Frustrating spins 3/2 on a 7-site fragment of the triangular lattice

All 7 sites have spin s = 3/2. H = Σ J Sᵢ·Sⱼ over 10 bonds:
J = 1 on 1–2, 1–3, 2–4, 2–5, 3–5, 4–7, 5–6
J = x on 2–3, 3–6, 4–5
As x rises from 0, bound the first point x* at which the ground state's total spin changes.

Bounds are rounded outwards (lower ones down, upper ones up), and the intercepts and slopes of the states' lines are rounded up. Percentages come from the printed bounds.

Write H = A + xB. For x ≤ 0, Lieb–Mattis applies to the sublattices {1,4,5} and {2,3,6,7}, of spins 3×3/2 = 9/2 and 4×3/2 = 6, so S = 3/2. Let E be the lowest energy with S = 3/2, and F that of the other 10 sectors. Certified diagonalization (0.1 s) gives, at x = 0:
S | multiplets | energy ≥ | slope ⟨B⟩ ≤
1/2 | 210 | −18.669 | 5.309
3/2 | 364 | −19.524 | 6.019
5/2 | 426 | −18.258 | 6.000
7/2 | 400 | −16.456 | 5.969
9/2 | 315 | −14.087 | 5.942
The 6 sectors left out have energy ≥ −11.115.

Split B into solvable pieces, with S(…) summing spins:
  S₃·S(2,6) ≥ −(3/2)×(3 + 1) = −6
  S₄·S₅ ≥ −(3/2)×(3/2 + 1) = −3.75
So B ≥ −6 − 3.75 = −9.75. By Weyl, F ≥ −18.669 − 9.75x while E's state at x = 0 gives E ≤ −19.523 + 6.019x, so x* ≥ 0.854/15.769 ≥ 0.0541.

E and F are concave, so they lie above their chords and below their states' lines ⟨A⟩ + x⟨B⟩. The spin holds while one of E's lines is under F's chords, and has changed once one of F's lines is under E's chords. A coarse scan first finds the spin changed at x = 1, so start there.
x = 1: E ≥ −16.534 with line −12.325 − 4.207x, and F ≥ −16.616 (S = 1/2) with line −13.286 − 3.328x.
  −19.523 + 6.019x minus F's chord is −0.854 at 0 and 3.112 at 1, so x* ≥ 1×0.854/3.966 ≥ 0.21.
  −13.286 − 3.328x minus E's chord is 6.238 at 0 and −0.08 at 1, so x* ≤ 1×6.238/6.318 ≤ 0.99.
x = 0.5: E ≥ −16.76 with line −19.092 + 4.666x, and F ≥ −16.487 (S = 1/2) with line −17.777 + 2.583x.
  [0, 0.5] is safe: at worst, at 0.5, −16.759 < −16.487.
  −19.092 + 4.666x minus F's chord is −0.272 at 0.5 and 2.19 at 1, so x* ≥ 0.5 + 0.5×0.272/2.462 ≥ 0.55.
  −13.286 − 3.328x minus E's chord is 1.81 at 0.5 and −0.08 at 1, so x* ≤ 0.5 + 0.5×1.81/1.89 ≤ 0.98.
x = 0.8: E ≥ −15.977 with line −15.293 − 0.853x, and F ≥ −16.239 (S = 1/2) with line −15.729 − 0.636x.
  −19.092 + 4.666x minus F's chord is −0.272 at 0.5 and 0.8798 at 0.8, so x* ≥ 0.5 + 0.3×0.272/1.1518 ≥ 0.57.
  −15.729 − 0.636x minus E's chord is 0.713 at 0.5 and −0.2608 at 0.8, so x* ≤ 0.5 + 0.3×0.713/0.9738 ≤ 0.72.
x = 0.65: E ≥ −16.16 with line −18.145 + 3.056x, and F ≥ −16.248 (S = 1/2) with line −16.726 + 0.738x.
  −18.145 + 3.056x minus F's chord is −0.13 at 0.5 and 0.0894 at 0.65, so x* ≥ 0.5 + 0.15×0.13/0.2194 ≥ 0.588.
  −16.726 + 0.738x minus E's chord is 0.403 at 0.5 and −0.0863 at 0.65, so x* ≤ 0.5 + 0.15×0.403/0.4893 ≤ 0.624.
x = 0.6: E ≥ −16.3322 with line −18.6095 + 3.7957x, and F ≥ −16.2969 (S = 1/2) with line −17.0516 + 1.2581x.
  [0.5, 0.6] is safe: at worst, at 0.6, −16.332 < −16.297.
  −18.6095 + 3.7957x minus F's chord is −0.03518 at 0.6 and 0.105705 at 0.65, so x* ≥ 0.6 + 0.05×0.03518/0.140885 ≥ 0.6124.
  −17.0516 + 1.2581x minus E's chord is 0.03546 at 0.6 and −0.073835 at 0.65, so x* ≤ 0.6 + 0.05×0.03546/0.109295 ≤ 0.6163.
x = 0.618: E ≥ −16.2659 with line −18.4675 + 3.5626x, and F ≥ −16.276 (S = 1/2) with line −16.9307 + 1.0596x.
  −18.4675 + 3.5626x minus F's chord is −0.03304 at 0.6 and 0.0101868 at 0.618, so x* ≥ 0.6 + 0.018×0.03304/0.0432268 ≥ 0.6137.
  −16.9307 + 1.0596x minus E's chord is 0.03726 at 0.6 and −0.0099672 at 0.618, so x* ≤ 0.6 + 0.018×0.03726/0.0472272 ≤ 0.6143.

So 0.6137 ≤ x* ≤ 0.6143. The width is 0.098% of the lower end, and Weyl's bound reached 8.8% of that end. To first order in x, S = 1/2 would cross at (−18.669 + 19.524)/(6.019 − 5.309) ≈ 1.20. Classical spins start to cant near 0.500. Further diagonalization finds a ground state with S = 1/2 at x = 0.616 and 1; S = 3/2 at x = 1.5, 2, 3, 5 and 10.